How much charge puts NeLi¹²⁺'s 5gγ level at −3.125?

An electron in ℝ³ has H = −½Δ − λ(10/r_A + 3/r_B) in atomic units, with A and B fixed 2 apart. 5gγ is the lowest level with axial angular momentum 4. We enclose the coupling λ at which its energy is −3.125.

Bounds are rounded outwards (lower ones down, upper ones up), and the denominator ⟨P·WP⟩ is rounded down. Gaps come from the printed bounds.

Put ξ = (r_A+r_B)/2, η = (r_B−r_A)/2 and ψ = (x+iy)⁴e^(−2.5ξ)P(ξ,η), with AB along z. Times 2r_Ar_B, the equation becomes LP = λWP, with W = 26ξ + 14η ≥ 12 and
LP = −(ξ²−1)(P_ξξ − 5P_ξ) − 10ξ(P_ξ − 2.5P) − (1−η²)(P_ηη − 6.25P) + 10ηP_η.
L is symmetric for the weight [(ξ²−1)(1−η²)]⁴e^(−5ξ), under which ξ and η are independent, with ⟨ξ⟩ = 8359/3630, ⟨ξ²⟩ = 10174/1815, ⟨η²⟩ = 1/11, ⟨η⁴⟩ = 3/143, ⟨η⁶⟩ = 1/143, ⟨η⁸⟩ = 7/2431 and ⟨η¹⁰⟩ = 63/46189.

λ is the lowest eigenvalue of this problem, and Temple's bound needs a floor ρ under the second. The values of 1/λ are the eigenvalues of the attraction relative to −½Δ + 3.125. For one charge Z they are (2/5)Z times 1/5 (once), 1/6, 1/7, …, from hydrogen's levels at m = 4. By Weyl's inequality, the sum's second is at most A's second plus B's first. So 1/λ₂ ≤ (4)(1/6) + (6/5)(1/5), and ρ = 75/68 will do. Adding the two top ones already gives λ ≥ 25/26.

L acts as
L(1) = 6.25 + 25ξ − 6.25η²,
L(η) = 16.25η + 25ξη − 6.25η³,
L(η²) = −2 + 28.25η² + 25ξη² − 6.25η⁴,
L(η³) = −6η + 42.25η³ + 25ξη³ − 6.25η⁵,
so P = 5 + 8η + 7η² + 3η³ has LP = 17.25 + 125ξ + 112η + 200ξη + 166.5η² + 175ξη² + 76.75η³ + 75ξη³ − 43.75η⁴ − 18.75η⁵ and WP = 130ξ + 70η + 208ξη + 112η² + 182ξη² + 98η³ + 78ξη³ + 42η⁴.
Then ⟨P·LP⟩/⟨P·WP⟩ ≈ 2553.70/2499.37, the mean, is between 1.0217 and 1.0218, so λ ≤ 1.0218. The residual f = LP − 1.02WP is
17.25 − 7.6ξ + 40.6η − 12.16ξη + 52.26η² − 10.64ξη² − 23.21η³ − 4.56ξη³ − 86.59η⁴ − 18.75η⁵.
Averaged over η, f² is about 520.81 − 431.15ξ + 90.752ξ², and its exact coefficients give ⟨f²⟩ ≤ 36.8. The variance is at most ⟨f²/W⟩/⟨P·WP⟩, and W ≥ 12 puts that under 36.8/(12×2499.37) ≤ 0.00123. Temple's bound, mean − variance/(ρ − mean), is λ ≥ 1.0217 − 0.00123/(75/68 − 1.0218) ≥ 1.006.

Goerisch's device recovers what W ≥ 12 wastes: for any polynomial w, ⟨f²/W⟩ ≤ 2⟨fw⟩ − ⟨Ww²⟩ + ⟨(f−Ww)²⟩/12. From 3.07 at w = 0, the best w of degrees (0,1) in ξ and η gives 3.00 (λ ≥ 1.0069), (1,2) gives 1.23 (λ ≥ 1.0156), (1,4) gives 0.753 (λ ≥ 1.0179), (2,6) gives 0.611 (λ ≥ 1.0186) and (4,8) gives 0.592 (λ ≥ 1.0187).

At w = 0, dropping any term but the 5 from 5 + 8η + 7η² + 3η³ leaves [0.26, 1.06] without 8η, [0.78, 1.03] without 7η² and [0.987, 1.023] without 3η³.

Lehmann's method maximizes Temple's bound over all P of given degrees in ξ and η, still with ρ = 75/68. The small w has the same degrees as P, and the large w, which the gap refers to, one more in ξ and two more in η. Each row raises whichever degree turns out to help more.
degrees | λ ≥ (small w) | λ ≥ (large w) | λ ≤ | gap/λ | time
(0,0) | 0.405 | 0.908 | 1.057 | 15% | 1 ms
(0,1) | 0.937 | 1.001 | 1.028 | 2.6% | 2 ms
(0,2) | 0.9985 | 1.0154 | 1.0223 | 0.68% | 3 ms
(0,3) | 1.0089 | 1.0182 | 1.0217 | 0.34% | 4 ms
(1,3) | 1.01940 | 1.02042 | 1.02088 | 0.045% | 10 ms
(1,4) | 1.02041 | 1.02071 | 1.02085 | 0.014% | 20 ms
(2,4) | 1.020719 | 1.020798 | 1.020829 | 0.0030% | 40 ms
(2,5) | 1.0207966 | 1.0208176 | 1.0208271 | 0.00093% | 60 ms
(3,5) | 1.0208201 | 1.0208246 | 1.0208265 | 0.00019% | 0.1 s

By scaling, charges 10 and 3 at the distance 2λ have the energy (−3.125)/λ². By the virial theorem, distance times energy falls as they part, so NeLi¹²⁺ at 2 has 5gγ above (−3.125)/1.020824 ≥ −3.062.